How low can the lattice energy of rigid-ion CaFBr be, over all crystal structures?

Ions are modelled as classical hard spheres with central point charges: Ca²⁺ of radius 1 Å, F⁻ of radius 1.35 Å and Br⁻ of radius 1.95 Å. Two ions that don't overlap have the energy Z_i Z_j/r, with r in Å, so the unit is e²/(4πε₀ Å), about 14.4 eV. The radii only define a model, which needn't reproduce a real compound. Bound E₀, the infimum of the Ewald energy per formula unit over all periodic arrangements with the composition CaFBr, at any density and with any cell.

Bounds are rounded outwards (lower ones down, upper ones up), and the separate crystals' energies up. Gaps come from the printed bounds, as does the final percentage saved, which is rounded up.

Onsager spreads each charge over its ion's surface. By Newton's theorem no pair energy changes, and the total with the self-energies Z²/(2R) is a nonnegative field energy. So E₀ ≥ −(4/1 + 1/1.35 + 1/1.95)/2 ≈ −(4 + 0.7407 + 0.5128)/2 ≥ −2.627. Shells of like sign may overlap, since that only lowers their repulsion. So the cations' shells can grow by δ if the anions' shrink by δ. The best δ solves 4/(1 + δ)² = 1/(1.35 − δ)² + 1/(1.95 − δ)², and δ = 0.49 gives E₀ ≥ −(4/1.49 + 1/0.86 + 1/1.46)/2 ≈ −(2.6846 + 1.1628 + 0.6849)/2 ≥ −2.267.

The contact distances are Ca–Ca 2, Ca–F 2.35, Ca–Br 2.95, F–F 2.7, F–Br 3.3, Br–Br 3.9, and the radius ratios are 0.74 and 0.51. Each structure type (or its antitype) below has its free parameters tuned within a range and is shrunk until ions touch. Only the nearest shells are listed.
type | F around Ca | Br around Ca | touching, to 0.5% | volume (Å³) | E, at most
PbFCl (c/a = 2.07) | 4 at 2.35, 8 at 4.56 | 4 at 3.07, 1 at 3.97 | Ca–F, F–Br, Br–Br | 61.6 | −1.8675
half-Heusler | 4 at 2.95, 12 at 5.65 | 4 at 2.95, 12 at 5.65 | Ca–Br | 79.1 | −1.7080
The first is P4/nmm (origin choice 1) with a = 3.902 and c/a = 2.073, Ca at (0, 1/2, 0.162), F at (0, 0, 0), Br at (0, 1/2, 0.671). Separate crystals, (1/2) CaF₂ (fluorite type, −2.14416 each) + (1/2) CaBr₂ (rutile type, −1.62606 each), give −1.8851, which is lower.
The PbFCl type lies 0.3995 above the better smearing bound. No shells overlap in it, so all of that is field energy.

More generally, replace each pair energy by a smooth h_ij(r) that is no larger beyond contact. If the matrix of Fourier transforms ĥ_ij(k) is positive semidefinite, the sum of h over all pairs and self-pairs is a sum of squares over k, so E₀ ≥ −[h_CaCa(0) + h_FF(0) + h_BrBr(0)]/2. A semidefinite program takes h_ij as a Gaussian-smoothed pair energy plus a polynomial in r² times a Gaussian, and interval arithmetic verifies it. Its dual is the relaxed optimum, a set of neighbour shells (uncertified, and counted only above 0.02 neighbours) that no crystal need have. Gaps are relative to the best lattice energy found.
method | F touching Ca | Br touching Ca | h_CaCa(0), h_FF(0), h_BrBr(0) | lower bound | gap | seconds (per Gaussian width)
ionic radii | – | – | 4.000, 0.741, 0.513 | −2.627 | 39% | –
shifted radii | – | – | 2.685, 1.163, 0.685 | −2.267 | 20% | –
degree 3 | 6.16 | 4.52 | 2.274, 1.179, 0.676 | −2.065 | 9.5% | 1.1
degree 7 | 5.08 | 3.74 | 2.1228, 1.1770, 0.6865 | −1.994 | 5.8% | 1.8
degree 15 | 4.97 | 3.59 | 2.116, 1.171, 0.682 | −1.9845 | 5.3% | 2.1
degree 23 | 4.96 | 3.59 | 2.1156, 1.1710, 0.6819 | −1.9843 | 5.3% | 5.0
So −1.9843 ≤ E₀ ≤ −1.8851.

nearest shells | relaxed optimum | PbFCl type
Ca around Ca | 12.8 at 4.03, 18.2 at 6.42 | 4 at 3.81, 4 at 3.90
F around Ca | 4.96 at 2.35, 8.1 at 4.10 | 4 at 2.35, 8 at 4.56
Br around Ca | 3.59 at 2.95, 4.07 at 4.77 | 4 at 3.07, 1 at 3.97
F around F | 7.14 at 2.70, 11.7 at 4.27 | 4 at 2.76, 4 at 3.90
Br around F | 6.62 at 3.30, 5.7 at 4.93 | 4 at 3.30, 8 at 5.11
Br around Br | 9.87 at 5.59, 8.69 at 7.83 | 8 at 3.90–3.91, 4 at 5.52
Without the hard cores between like charges, the bound falls to −2.037, and the optimum has F–F pairs at 2.29 and F–Br pairs at 3.07.

So forming CaFBr from the separate crystals above can save at most 5.3% of their lattice energy.